A wire with eight sharp bends

A hard-walled strip of width 1 has mitred corners. Its centre line comes from infinity, turns 75° left at A, runs 1.5, turns 60° left at B, runs 1, turns 90° right at C, runs 2, turns 120° left at D, runs 2, turns 105° right at E, runs 3.5, turns 75° left at F, runs 1, turns 30° left at G, runs 1, turns 75° right at H, and goes on for ever. Bound the eigenvalues λₙ of −∇² below the continuum's edge π².

Bounds are rounded outwards (lower ones down, upper ones up). Gaps and binding energies come from the printed numbers.

A 60° sector of radius 2 fits into the outer corner at D, out to the inner corner. The first zero of J₃ is below 6.381, so λ₁ ≤ (6.381/2)² ≤ 10.18, too high to show binding.

Let the two leads start 1/4 beyond the first and last inner corners. Cut each lead off. A hard wall at the cut raises the levels. A Robin wall with the coefficient κ = √(t − ε), where t is that lead's threshold, can only lower any level that lies below the energy ε. With ε at the edge, finite elements (Lehmann–Goerisch from below, Ritz from above) bracket the count:

lead kept, in widths | Robin levels ≥ | hard levels ≤ | count | time
0 | 7.662, 8.820, 9.002, 9.179, 9.854, 10.04 | 7.665, 8.929, 9.427, 9.588, 11.07 | 4 to 5 | 0.6 s
1/2 | 7.662, 8.875, 9.146, 9.267, 9.858, 10.02 | 7.665, 8.912, 9.344, 9.477, 10.47 | 4 to 5 | 0.6 s
3/2 | 7.662, 8.892, 9.225, 9.333, 9.860, 9.985 | 7.665, 8.899, 9.268, 9.385, 10.09 | 4 to 5 | 0.6 s

Putting ε at each level gives the lower bounds below, and trial tails that decay at the rate κ give the upper ones. Binding is the edge minus the upper bound.

n | κ | lower | upper | binding/edge | gap/binding
1 | 1.484 | 7.66332 | 7.66399 | 22.3% | 0.030%
2 | 0.9864 | 8.89591 | 8.89613 | 9.86% | 0.023%
3 | 0.7896 | 9.24567 | 9.24588 | 6.32% | 0.034%
4 | 0.7153 | 9.35740 | 9.35771 | 5.19% | 0.061%
5 | 0.02878 | 9.86825 | 9.86876 | 0.0086% | 60%

So exactly five levels lie below the edge, and the hard walls miss one. By the same method, a lone bend has its lowest level in [9.8597, 9.8599] at 30°, [9.7195, 9.7199] at 60°, [9.5159, 9.5166] at 75°, [9.1690, 9.1702] at 90°, [8.6429, 8.6454] at 105° and [7.9131, 7.9186] at 120°. So by the upper bounds λ₁ binds 1.13 times as strongly as the sharpest bend alone. The table gives the trial probabilities (uncertified).

n | AB | BC | CD | DE | EF | FG | GH | both ends
1 | 0.4% | 2.5% | 40.5% | 48.9% | 7.7% | <0.1% | <0.1% | <0.1%
2 | 12.6% | 19.7% | 17.8% | 17.5% | 28.3% | 0.4% | 0.2% | 3.5%
3 | 7.9% | 4.7% | 3.2% | 2.7% | 22.3% | 19.7% | 18.8% | 20.7%
4 | 16.6% | 5.5% | 7.9% | 13.1% | 19.5% | 6.2% | 9.0% | 22.2%
5 | 1.6% | 2.9% | 2.5% | 0.8% | 1.7% | 0.2% | 0.2% | 90.1%